The low levels of He₃H₂⁷⁺ as an uneven chain

Nuclei 1–5, of charges 2, 1, 2, 1, 2, are fixed on the z axis at 0, 1, 2.5, 4.5 and 6. An electron in ℝ³, at distances r₁, …, r₅ from them, has H = −½Δ − 2/r₁ − 1/r₂ − 2/r₃ − 1/r₄ − 2/r₅ in atomic units. Which levels lie below −2.42, and in what order?

Bounds are rounded outwards (lower ones down, upper ones up). Gaps come from the printed bounds.

The point group is C∞v, and no two sites are equivalent. Sectors with axial angular momentum 0, 1, 2 are σ, π, δ; π is 2-fold. The second level of σ is called 2σ. One s orbital on each of the 5 sites spans 5×σ, and the 15 p orbitals span 5×σ and 5×π.

The table gives the distances Rᵢⱼ and, from their unrounded values, the potential of the other charges Zⱼ and ⟨H⟩ (rounded up) in each nucleus's own 1s orbital.
site | to 1 | to 2 | to 3 | to 4 | to 5 | Σ Zⱼ/Rᵢⱼ | 1s energy
1 | 0 | 1 | 2.5 | 4.5 | 6 | 2.36 | −4.30
2 | 1 | 0 | 1.5 | 3.5 | 5 | 4.02 | −3.81
3 | 2.5 | 1.5 | 0 | 2 | 3.5 | 2.54 | −4.53
4 | 4.5 | 3.5 | 2 | 0 | 1.5 | 3.06 | −3.34
5 | 6 | 5 | 3.5 | 1.5 | 0 | 1.77 | −3.76

By Birman–Schwinger, the levels below −(2.2)²/2 are as many as the eigenvalues above 2.2 of Σ ZᵢPᵢₙ/n, where Zᵢ is site i's charge and Pᵢₙ projects on its shell n of Sturmians (hydrogen orbitals with exponent 2.2) in the inner product of −½Δ + 2.42. Past shell N, replacing 1/n by 0 can only lower that count, and by 1/(N+1) only raise it. The larger count is finite once 8/(N+1) < 2.2, from N = 3 on. Interval arithmetic gives these numbers of levels in each sector, and of states in all:
N | σ | π | others | states | time
2 | ≥2 | ≥0 | ≥0 | ≥2 | 20 ms
3 | 3–14 | 0–6 | 0–1 | 3–28 | 40 ms
4 | 3–9 | 0–3 | 0 | 3–15 | 50 ms
6 | 4–5 | 1 | 0 | 6–7 | 70 ms
8 | 4–5 | 1 | 0 | 6–7 | 0.1 s
12 | 5 | 1 | 0 | 7 | 0.4 s
Once angular momentum 3 has no level, the centrifugal term empties all higher ones. So exactly 7 states, not counting spin, lie below −2.42.

Moving the exponent from 2.2 until a count changes encloses each level E.
level | N=4 (0.3 s) | N=8 (0.5 s) | N=20 (9.5 s) | functions | last gap/(−E)
1σ | [−5.69, −3.79] | [−4.83, −4.48] | [−4.696, −4.672] | 1050 | 0.5%
2σ | [−5.38, −3.34] | [−4.56, −3.96] | [−4.375, −4.335] | 1050 | 0.9%
3σ | [−5.30, −2.86] | [−4.14, −3.51] | [−3.889, −3.841] | 1050 | 1%
4σ | [−3.96, −2.13] | [−3.25, −2.82] | [−3.115, −3.087] | 1050 | 0.9%
5σ | [−3.66, −1.60] | [−2.99, −2.34] | [−2.783, −2.741] | 1050 | 2%
1π | [−3.04, −2.05] | [−2.695, −2.610] | [−2.6760, −2.6747] | 950 | 0.05%
Of 5 pairs of levels in different sectors, these columns order 2, 4 and 5. N = 20 proves 1σ < 2σ < 3σ < 4σ < 5σ < 1π.

The first excitation, to 2σ, costs between 0.297 and 0.361.

With all lengths times 0.5, N = 20 gives 1σ in [−7.3344, −7.3271], 2σ in [−6.080, −6.068], 3σ in [−5.298, −5.278], 4σ in [−3.458, −3.444], 5σ in [−3.1065, −3.1004] and 1π in [−3.94307, −3.94262]. So on the way 4σ crosses 1π and 5σ crosses 1π.